Handy–Bessis bounds for the double well 0.5x¹⁰ − 0.25x⁶

A particle on the whole line has H = p² + V, with V = 0.5x¹⁰ − 0.25x⁶ and ħ = 2m = 1. V has local minima of −0.0164 at x ≈ ±0.740; a local maximum of 0 at x = 0. Bound the lowest level, E₀.

Bounds, including derived ones, are rounded outwards (lower ones down, upper ones up). Widths come from the printed numbers.

The lowest state has no node, so μₜ = ∫xᵗψ dx are the moments of a positive measure. For a test function h, (H − E)h = R with
  R = −h″ + (0.5x¹⁰ − 0.25x⁶ − E)h.
At E = E₀, ∫Rψ dx = 0. Taking h = xᵗ for even t gives
  0.5μₜ₊₁₀ − 0.25μₜ₊₆ − Eμₜ − t(t − 1)μₜ₋₂ = 0
With μ₀ = 1, in terms of E, μ₂, μ₄, μ₆ and μ₈,
  μ₁₀ = 2E + 0.5μ₆
  μ₁₂ = 4 + 2Eμ₂ + 0.5μ₈
  μ₁₄ = E + 24μ₂ + 2Eμ₄ + 0.25μ₆
  μ₁₆ = 2 + Eμ₂ + 60μ₄ + 2Eμ₆ + 0.25μ₈
  μ₁₈ = 0.5E + 12μ₂ + Eμ₄ + 112.125μ₆ + 2Eμ₈

Their Hankel matrix must be positive. For instance,
  μ₆μ₁₀ − μ₈² = 2Eμ₆ + 0.5μ₆² − μ₈² ≥ 0
  μ₈μ₁₂ − μ₁₀² = −4E² − 2Eμ₆ + 4μ₈ + 2Eμ₂μ₈ − 0.25μ₆² + 0.5μ₈² ≥ 0
Where that fails, some h has R > 0, which the integral above forbids at E₀. At E = 0.5,
  h = x⁴ − 10x² + 27
  h″ = 12x² − 20
  R = 0.5x¹⁴ − 5x¹² + 13.25x¹⁰ + 2.5x⁸ − 6.75x⁶ − 0.5x⁴ − 7x² + 6.5
R is positive, with minimum 1.2 at x ≈ ±0.871. As h > 0 too, the local energy E + R/h exceeds E, and E₀ > 0.5 (Barta).
At E = 1.5,
  h = x⁶ − 20x⁴ + 120x² − 165
  h″ = 30x⁴ − 240x² + 240
  R = 0.5x¹⁶ − 10x¹⁴ + 59.75x¹² − 77.5x¹⁰ − 30x⁸ + 39.75x⁶ + 60x² + 7.5
R is positive, with minimum 7.5 at x = 0. Here h changes sign at x ≈ ±1.39. Kept only where h < 0, so that hR < 0, the test function is a trial state of energy below E, so E₀ < 1.5.
The table has the best bounds found as more moments are used, each with an exactly checked h. Diagonalization guides the search for E. The interval's width is relative to the first excitation energy, E₁ − E₀ ≈ 3.25.

moments up to | largest parity block | E₀ | width | seconds
x¹⁰ | 3 | ≥ −0.1 | — | 0.02
x¹² | 4 | ≥ −0.1 | — | 0.03
x¹⁴ | 4 | ≥ 0.65 | — | 0.03
x¹⁶ | 5 | [0.99, 1.42] | 0.13 | 0.03
x²⁰ | 6 | [1.02, 1.131] | 0.034 | 0.04
x²⁴ | 7 | [1.096, 1.126] | 0.0092 | 0.05
x²⁸ | 8 | [1.0971, 1.1029] | 0.0018 | 0.07
x³² | 9 | [1.10183, 1.1029] | 3.3×10⁻⁴ | 0.08
x⁴⁰ | 11 | [1.101994, 1.102030] | 1.1×10⁻⁵ | 0.1

Any positive factor may multiply both the measure and the test function, which changes the recursion. With moments up to x¹⁶, and factors scaled to the diagonalized state's size:

factor | E₀ | width
exp(−0.3x²) | [0.89, 1.49] | 0.18
exp(−x²) | [0.68, 1.22] | 0.17
exp(−2x²) | [0.94, 1.57] | 0.19
exp(−0.2x⁴) | [0.74, 1.26] | 0.16
exp(−0.6x⁴) | [0.88, 1.24] | 0.11
exp(−1.5x⁴) | ≤ 1.9 | —

With the factor exp(−0.6x⁴),
  R = −h″ + 4.8x³h′ + (0.5x¹⁰ − 6.01x⁶ + 7.2x² − E)h
  0.5μₜ₊₁₀ − 6.01μₜ₊₆ + 2.4(2t + 3)μₜ₊₂ − Eμₜ − t(t − 1)μₜ₋₂ = 0
At E = 1.03,
  h = x⁸ − 4x⁶ + 15x⁴ − 14x² + 27
  h′ = 8x⁷ − 24x⁵ + 60x³ − 28x
  h″ = 56x⁶ − 120x⁴ + 180x² − 28
  R = 0.5x¹⁸ − 2x¹⁶ + 1.49x¹⁴ + 17.04x¹² − 31.05x¹⁰ − 60.89x⁸ + 181.85x⁶ − 130.65x⁴ + 28.82x² + 0.19
R is positive, with minimum 0.12 at x ≈ ±0.735. Also h > 0, so E₀ > 1.03.
At E = 1.11,
  h = x¹⁰ − 5.6x⁸ + 12.6x⁶ − 28x⁴ + 24.24x² − 44.1
  h′ = 10x⁹ − 44.8x⁷ + 75.6x⁵ − 112x³ + 48.48x
  h″ = 90x⁸ − 313.6x⁶ + 378x⁴ − 336x² + 48.48
  R = 0.5x²⁰ − 2.8x¹⁸ + 0.29x¹⁶ + 19.656x¹⁴ − 8.406x¹² − 110.24x¹⁰ + 224.1336x⁸ − 174.545x⁶ + 60.312x⁴ − 8.4264x² + 0.471
R is positive, with minimum 0.038 at x ≈ ±0.783. Here h changes sign at x ≈ ±2.00, so E₀ < 1.11.

moments up to | E₀ with this factor | width | seconds
x¹⁰ | ≥ −27.7 | — | 0.03
x¹² | [−6.5, 2.8] | 2.9 | 0.04
x¹⁴ | [0.88, 2.8] | 0.59 | 0.04
x¹⁶ | [0.88, 1.24] | 0.11 | 0.04
x²⁰ | [1.054, 1.108] | 0.017 | 0.05
x²⁴ | [1.0978, 1.1032] | 0.0017 | 0.06
x²⁸ | [1.10188, 1.10214] | 8.0×10⁻⁵ | 0.07
x³² | [1.101972, 1.102011] | 1.2×10⁻⁵ | 0.09
x⁴⁰ | [1.10199968, 1.10200004] | 1.1×10⁻⁷ | 0.1

Let E* be the lowest level for odd states. With test functions x exp(−0.6x⁴) h,
  R = −h″ + (4.8x³ − 2x⁻¹)h′ + (0.5x¹⁰ − 6.01x⁶ + 12x² − E)h
  0.5μₜ₊₁₀ − 6.01μₜ₊₆ + 2.4(2t + 5)μₜ₊₂ − Eμₜ − t(t + 1)μₜ₋₂ = 0
  μ₁₀ = 2E − 24μ₂ + 12.02μ₆
  μ₁₂ = 12 + 2Eμ₂ − 43.2μ₄ + 12.02μ₈
  μ₁₄ = (60100E − 621200μ₂ + 5000Eμ₄ + 205201μ₆)/2500
At E = 4.1,
  h = x⁸ − 6x⁶ + 20x⁴ − 22.5x² + 32
  h′ = 8x⁷ − 36x⁵ + 80x³ − 45x
  h″ = 56x⁶ − 180x⁴ + 240x² − 45
  R = 0.5x¹⁸ − 3x¹⁶ + 3.99x¹⁴ + 24.81x¹² − 53.8x¹⁰ − 113.675x⁸ + 384.28x⁶ − 316x⁴ + 76.25x² + 3.8
R is positive, with minimum 0.82 at x ≈ ±0.815. Also h > 0, so E* > 4.1.
At E = 4.375,
  h = x¹⁰ − 6x⁸ + 16.2x⁶ − 34.4x⁴ + 35.1x² − 49.45
  h′ = 10x⁹ − 48x⁷ + 97.2x⁵ − 137.6x³ + 70.2x
  h″ = 90x⁸ − 336x⁶ + 486x⁴ − 412.8x² + 70.2
  R = 0.5x²⁰ − 3x¹⁸ + 2.09x¹⁶ + 18.86x¹⁴ − 19.812x¹² − 124.756x¹⁰ + 366.259x⁸ − 414.9605x⁶ + 228.26x⁴ − 58.9625x² + 5.74375
R is positive, with minimum 0.047 at x ≈ ±0.541. Here h changes sign at x ≈ ±1.93, so E* < 4.375.
Moments up to x⁴⁰ put E* in [4.35642876, 4.3564296], and E* − E₀ in [3.25442872, 3.25442992].